Two qubits with ZZ coupling, and two modes with transverse coupling

With Pauli matrices X, Y, Z and untruncated oscillators a and b, in units of a's quantum,
H = −0.25Z₁Z₂ + a†a + 0.5b†b + 0.5(X₁ + X₂)(a + a†) + 0.6(X₁ − X₂)(b + b†).
Bound the ground energy E from below, by sums of squares and by constraints on the ground state's moments.

Bounds are rounded outwards (lower ones down, upper ones up). Gaps and percentages come from the printed numbers, unless stated otherwise.

H is real and commutes with X₁X₂, Y₁Y₂(−1)^(a†a + b†b) and the relabelling (2 → 1, 1 → 2, b → −b). A Ritz state with up to 25 quanta gives E ≤ −2.88568, which is S ≈ 2.64 below the uncoupled level at −0.250. Dropping the squares A†A with A = 0.5(X₁ + X₂) + a and 0.5A†A with A = 1.2(X₁ − X₂) + b leaves −1.94 + 0.94X₁X₂ − 0.25Z₁Z₂, so E ≥ −3.1300, a gap of 0.093 S.

Any other squares A†A may be dropped too, if what remains acts on the qubits alone. Letting A combine a, a†, b, b† and qubit operators of the same symmetry gives −2.9325, closing 81% of that gap. Further terms in A, the best pair first, with the runners-up in brackets:
Y₁Y₂b and Y₁Y₂b†: −2.8963, 96% closed (in their place, the pair with Z₁Z₂b would reach about −2.8963 and that with X₁X₂a −2.9325).

Pruned and rounded, such a certificate is H = R + Σ Qᵢⱼvᵢ†vⱼ, with Q positive semidefinite and given by its lower triangle:
v = (X₁ + X₂, a),
Q = [0.402; 0.5, 1].
v = (X₁ − X₂, i(Y₁Z₂ − Z₁Y₂), b, b†, Y₁Y₂b, Y₁Y₂b†),
Q = [0.363; 0.032, 0.363; 0.293, 0.007, 0.245; 0.007, 0.007, 0, 0.005; 0.007, 0.293, −0.005, 0, 0.245; 0.007, 0.007, 0, 0.005, 0, 0.005].
Expanding reproduces H's terms with oscillators, here up to adjoints and relabelling:
X₁a: 0.5
X₁b: 0.293 + 0.007 + 0.293 + 0.007 = 0.6
a†a: 1
b†b: 0.245 + 0.005 + 0.245 + 0.005 = 0.5
iY₁Z₂b: −0.007 + 0.007 − 0.007 + 0.007 = 0
Y₁Y₂b†b: −2·0.005 + 2·0.005 = 0
What remains is R = −2.266 + 0.648X₁X₂ + 0.118Y₁Y₂ − 0.122Z₁Z₂, whose lowest eigenvalue gives E ≥ −2.918. This short version closes 87% of the first gap.

Allowing every A that is linear in the oscillators is the same as minimizing ⟨H⟩ over moments of degree 2 with all ⟨A†A⟩ ≥ 0, and gives −2.8963. An eigenstate also has ⟨[H, O]⟩ = 0, which that optimum violates. For example, with shares from unrounded bounds:
[H, X₁b] = −0.6 + 0.6X₁X₂ − 0.5X₁b − 0.5iY₁Z₂b has the mean 0.045. Imposed alone, it closes 42% of what is left.
[H, iY₁Z₂b] = −0.6(Y₁Y₂ + Z₁Z₂) − 0.5X₁b − 0.5iY₁Z₂b + Y₁Y₂ab + Y₁Y₂a†b − Z₁Z₂ab − Z₁Z₂a†b − 1.2(Y₁Y₂b² + Y₁Y₂b†b + Z₁Z₂b² + Z₁Z₂b†b) has the mean −0.045. Imposed alone, it closes under 1% of what is left.
A ground state has ⟨O†[H, O]⟩ ≥ 0 as well, since O cannot lower its energy. The cases that limit the fourth moments are
O = a²: ⟨X₁a†²a + X₂a†²a + 2a†²a²⟩ ≤ 0.
O = ab: ⟨0.6(X₁a†b†a − X₂a†b†a) + 0.5(X₁a†b†b + X₂a†b†b) + 1.5a†b†ab⟩ ≤ 0.
O = b²: ⟨1.2(X₁b†²b − X₂b†²b) + b†²b²⟩ ≤ 0.

In the table O runs over the products whose commutator fits the degree, and ⟨Oᵢ†[H, Oⱼ]⟩ is a positive matrix.
constraints | moments | lower bound | gap/S | time
degree 2: squares | 23 | −2.8963 | 0.0040 | 9 ms
and [H, O] | 23 | −2.8869 | 4.6e-4 | 10 ms
and O†[H, O] | 23 | −2.8869 | 4.6e-4 | 30 ms
degree 4: squares alone | 87 | −2.8963 | 0.0040 | 50 ms
and O†[H, O] for O = a², ab, b² | 87 | −2.8869 | 4.6e-4 | 40 ms
and [H, O] | 87 | −2.88592 | 9.1e-5 | 50 ms
and O†[H, O] | 87 | −2.88591* | 8.7e-5 | 0.1 s
*Proved, but the solver was too inaccurate to tell whether these constraints give more.
Squares of degree 4 alone gain nothing, as their quartic terms cannot cancel. The solver's residuals are bounded with the ground state's ‖aᵏψ‖ ≤ 1 and ‖bᵏψ‖ ≤ 2.4ᵏ, which follow from taking those powers for O. Maximizing ⟨H⟩ under the last row's constraints gives E ≤ −1.05 with no trial state.

With ⟨H⟩ held below the Ritz bound, the sixth row encloses these moments of the equal mixture of ground states:
moment | first row's optimum (uncertified) | proved
⟨Z₁Z₂⟩ | 0.087 | [0.045, 0.049]
⟨X₁a⟩ | within 1e-4 of 0 | [−0.0002, 0.0001]
⟨X₁b⟩ | −2.387 | [−2.396, −2.389]
⟨a²⟩ | within 1e-4 of 0 | [−0.0001, 0.0002]
⟨a†a⟩ | within 1e-4 of 0 | [−0.0001, 0.0002]
⟨b†b⟩ | 5.706 | [5.72, 5.75]